Umbrella motion of cytosine

Let x measure the pyramidal distortion at the N of NH₂ in cytosine (SMILES Nc1cc[nH]c(=O)n1), as mass-weighted distance from planarity along a relaxed path, in units of 0.64 √u Å. In cm⁻¹, on the whole line,

H = −41.2 d²/dx² + V, V = −355.54x² + 741.51x⁴.

V was fitted to MP2/def2-TZVP energies for |x| ≤ 0.7 (rms error 0.6 cm⁻¹); the rounded numbers define H. Bound the lowest even and odd levels, E₀ and E₁, and their difference δ. All claims are about this model, not about experiment.

Bounds, including derived ones and any figure marked "at most", are rounded outwards (lower ones down, upper ones up). Widths, ratios and the percentage come from the printed numbers.

V has minima of −42.6 at x = ±0.490, with harmonic quantum 342.3. A tangent to V as a function of x² is an oscillator that lies under it:

V ≈ −71.26 + 104.196x² + 741.51(x² − 0.31)².

Dropping the last term gives E₀ ≥ −5.8, from −71.26 + √(41.2·104.196). That falls short of the best upper bound below by 63% of the zero-point energy, 100.7. The tangent at x² = 0.5 gives E₁ ≥ 192.9, from −185.38 + 3√(41.2·385.97).

Bazley and Fox keep part of what was dropped: R² ≥ RPR for any projector P. For that take

V = −3270.0591 + 2758.802x² + 741.51(x² − 2.1)².

Its oscillator has states |n⟩ at −3270.0591 + 337.139(2n + 1), and R = x² − 2.1 has ⟨n|R|n⟩ = 0.06110(2n + 1) − 2.1 and ⟨n + 2|R|n⟩ = 0.06110√((n + 1)(n + 2)). The rest of V is 741.51R². With P on the first N states of a given parity, only finitely many levels move. For N = 1, R|0⟩ = −2.039|0⟩ + 0.08641|2⟩, so the even block is

[149.6, −130.6; −130.6, −1578.8],

with lowest eigenvalue at least −1589; the first unmoved even level is −235.8. The smaller of the two bounds E₀, and is still below the tangent bound. Upper ends in the table are Ritz values in the same N + 1 states.

N | E₀ | E₁ | δ | width/final δ | time
1 | [−1589, 77] | [−926, 311] | [−1003, 1900] | 13 | 9 ms
2 | [−282, 60] | [228, 279] | [168, 561] | 1.8 | 8 ms
3 | [57.96, 58.12] | [275.86, 276.82] | [217.7, 218.9] | 0.0055 | 7 ms
4 | [57.99, 58.11] | [276.60, 276.82] | [218.49, 218.83] | 0.0016 | 8 ms
5 | [58.0964, 58.0999] | [276.8013, 276.8029] | [218.7014, 218.7065] | 2.3×10⁻⁵ | 8 ms
6 | [58.09942, 58.09962] | [276.80191, 276.80276] | [218.7022, 218.7034] | 5.5×10⁻⁶ | 10 ms
7 | [58.099587, 58.099612] | [276.802685, 276.802702] | [218.70307, 218.70312] | 2.3×10⁻⁷ | 9 ms

The two brackets separate at N = 2. At N = 3 the lower bound on E₀ is off by at most 0.14 and the upper one by at most 0.021. The last row also gives E₂ in [628.1104, 628.1123] and E₃ in [1037.6665, 1037.6689]. Since E₀ > V(0) = 0, proved from N = 3 on, the ground state of cytosine has its density's maximum at planarity, despite the barrier of 42.6 cm⁻¹.

With the same V and other masses, and R chosen afresh for each:

change | kinetic coefficient | N | E₀ | δ | lower end/218.70307
D for H on the N of NH₂ | 23.4 | 8 | [30.1935, 30.1936] | [138.42, 138.43] | 0.633
T for H on the N of NH₂ | 17.1 | 7 | [19.1524, 19.1526] | [106.21, 106.22] | 0.486

Gaps and ratios use the printed bounds unless stated. Intermediate decimals and uncertified values are each rounded from full precision. The final bounds are the row N = 7, and the worked block is the row N = 1.